Ground-state positivity for the transverse-field Ising model on a tree of six sites

Each site has a spin ½ with Pauli matrices X, Y, Z, and a string is a product of these. Without a trial state, bound ⟨O⟩ from below in every ground state, for
  (a) H = −Z₁Z₂ − 4Z₂Z₃ − 4Z₃Z₄ − 4Z₃Z₅ − Z₅Z₆ − 2X₁ − 5X₂ − 2X₃ − 2X₄ − 5X₅ − 2X₆
    O = Z₃Z₄
  (b) H = Z₁Z₂ + 2Z₂Z₃ + 2Z₃Z₄ + 2Z₃Z₅ + Z₅Z₆ − 3X₁ − 2X₂ − X₃ − 2X₄ − 2X₅ − 3X₆
    O = −Z₅Z₆
  (c) H = 2Z₁Z₂ + 2Z₂Z₃ + 2Z₃Z₄ + 2Z₃Z₅ + 2Z₅Z₆ − X₁ − X₂ − X₃ − X₄ − X₅ − X₆
    O = −Z₁Z₂
  (d) H = −Z₁Z₂ − Z₂Z₃ − Z₃Z₄ − Z₃Z₅ − Z₅Z₆ − X₁ − X₂ − X₃ − X₄ − X₅ − X₆
    O = X₁

Lower bounds are rounded down. Percentages come from the rounded numbers as printed.

(a) No operator A can lower a ground state's energy E₀, so ⟨A†[H, A]⟩ = ⟨A†(H − E₀)A⟩ ≥ 0. Write Re for the Hermitian part. Squares have nonnegative means in any state. A commutator with H has mean 0 in any eigenstate. Take
  A₁ = 3Y₄ − 2iZ₃X₄ + 2iZ₄
    [H, A₁] = 24iZ₃X₄ − 24Y₄ + 8Y₃X₄ − 12iZ₄
    Re(A₁†[H, A₁]) = −144 + 120Z₃Z₄ + 16X₃ + 84X₄ + 16Y₃Y₄
  A₂ = 9 − 6X₃ − 6X₄ − 10iY₃Z₄
    A₂†A₂ = 253 − 108X₃ − 108X₄ + 72X₃X₄ − 120Z₃Z₄ + 120Y₃Y₄
  i[H, Z₃Y₄]/2 = −4X₄ − 2Y₃Y₄ + 2Z₃Z₄, whose mean is 0
Let W = 7Re(A₁†[H, A₁]) + A₂†A₂ + 120(i[H, Z₃Y₄]/2), and compare it with O term by term:
operator | coefficient in W | in 960·O
Z₃Z₄ | 7·120 − 120 + 120·2 = 960 | 960
X₃ | 7·16 − 108 = 4 | 0
X₄ | 7·84 − 108 + 120·(−4) = 0 | 0
Y₃Y₄ | 7·16 + 120 + 120·(−2) = −8 | 0
X₃X₄ | 72 | 0
1 | 7·(−144) + 253 = −755 | 0
So 960·O = W + 755 − 4X₃ + 8Y₃Y₄ − 72X₃X₄. As ⟨W⟩ ≥ 0 and no string's mean exceeds 1 in size, ⟨O⟩ ≥ (755 − 4 − 8 − 72)/960 = 671/960 ≥ 0.6989.

Numerically (uncertified) the mean is 0.775, of which the bound proves 90%.

(b) Take
  A₁ = 6X₆ − iZ₅Y₆
    [H, A₁] = 12iZ₅Y₆ − 2X₆ + 4Y₅Y₆ − 6Z₅Z₆
    Re(A₁†[H, A₁]) = −24 − 74Z₅Z₆ + 4X₅ + 6X₆
Let W = 13Re(A₁†[H, A₁]):
operator | in W | in 962·O
Z₅Z₆ | 13·(−74) = −962 | −962
X₅ | 13·4 = 52 | 0
X₆ | 13·6 = 78 | 0
1 | 13·(−24) = −312 | 0
So 962·O = W + 312 − 52X₅ − 78X₆. Thus ⟨O⟩ ≥ (312 − 52 − 78)/962 = 7/37 ≥ 0.1891.

Numerically the mean is 0.230, of which the bound proves 82%.

(c) Take
  A₁ = 10Y₁ + 7iX₁Z₂ + 8iZ₁
    [H, A₁] = −40iX₁Z₂ − 44Y₁ − 20iZ₁ − 14X₁Y₂
    Re(A₁†[H, A₁]) = −880 − 708Z₁Z₂ + 552X₁ + 98X₂ − 112Y₁Y₂
  A₂ = X₂ − iY₂Z₃ + X₁X₂
    [H, A₂] = 4iZ₁Y₂ − 4Z₁X₂Z₃ + 4iY₂Z₃ − 4X₂ + 4iX₁Y₂Z₃ − 2Z₂Z₃ + 2Y₂Y₃
    Re(A₂†[H, A₂]) = −8 − 8Z₁Z₂ − 8Z₁Z₃ − 12Z₂Z₃ − 8X₁Z₂Z₃ − 8X₁ + 2X₂ + 2X₃
  A₃ = 8 + 3Z₂Z₃ − 9X₂ + 2Z₁Z₃ + 7iY₁Z₂
    A₃†A₃ = 207 + 48Z₂Z₃ − 144X₂ + 32Z₁Z₃ + 12Z₁Z₂ − 36Z₁X₂Z₃ − 126Y₁Y₂ + 28X₁Z₂Z₃
  i[H, Y₁Z₂]/2 = 2X₁ + Z₁Z₂ − Y₁Y₂, whose mean is 0
  i[H, Z₁Y₂]/2 = 2X₂ + 2Z₁X₂Z₃ − Y₁Y₂ + Z₁Z₂, whose mean is 0
Let W = Re(A₁†[H, A₁]) + 4Re(A₂†[H, A₂]) + A₃†A₃ − 257(i[H, Y₁Z₂]/2) + 19(i[H, Z₁Y₂]/2):
operator | in W | in 966·O
Z₁Z₂ | −708 + 4·(−8) + 12 − 257 + 19 = −966 | −966
X₁ | 552 + 4·(−8) − 257·2 = 6 | 0
X₂ | 98 + 4·2 − 144 + 19·2 = 0 | 0
Y₁Y₂ | −112 − 126 − 257·(−1) + 19·(−1) = 0 | 0
Z₁Z₃ | 4·(−8) + 32 = 0 | 0
Z₂Z₃ | 4·(−12) + 48 = 0 | 0
X₁Z₂Z₃ | 4·(−8) + 28 = −4 | 0
X₃ | 4·2 = 8 | 0
Z₁X₂Z₃ | −36 + 19·2 = 2 | 0
1 | −880 + 4·(−8) + 207 = −705 | 0
So 966·O = W + 705 − 6X₁ + 4X₁Z₂Z₃ − 8X₃ − 2Z₁X₂Z₃. Thus ⟨O⟩ ≥ (705 − 6 − 4 − 8 − 2)/966 = 685/966 ≥ 0.7091.

Numerically the mean is 0.846, of which the bound proves 84%.

(d) Take
  A₁ = 4Z₁ − 3iY₁
    [H, A₁] = 6X₁Z₂ + 8iY₁ − 6Z₁
    Re(A₁†[H, A₁]) = −48 + 18Z₁Z₂ + 50X₁
  A₂ = 3Z₁ − 2iY₁ − 2Z₂
    A₂†A₂ = 17 − 12X₁ − 12Z₁Z₂
Let W = 2Re(A₁†[H, A₁]) + 3A₂†A₂:
operator | in W | in 64·O
X₁ | 2·50 + 3·(−12) = 64 | 64
Z₁Z₂ | 2·18 + 3·(−12) = 0 | 0
1 | 2·(−48) + 3·17 = −45 | 0
So 64·O = W + 45. As ⟨W⟩ ≥ 0, ⟨O⟩ ≥ 45/64 ≥ 0.7031.

Numerically the mean is 0.847, of which the bound proves 83%.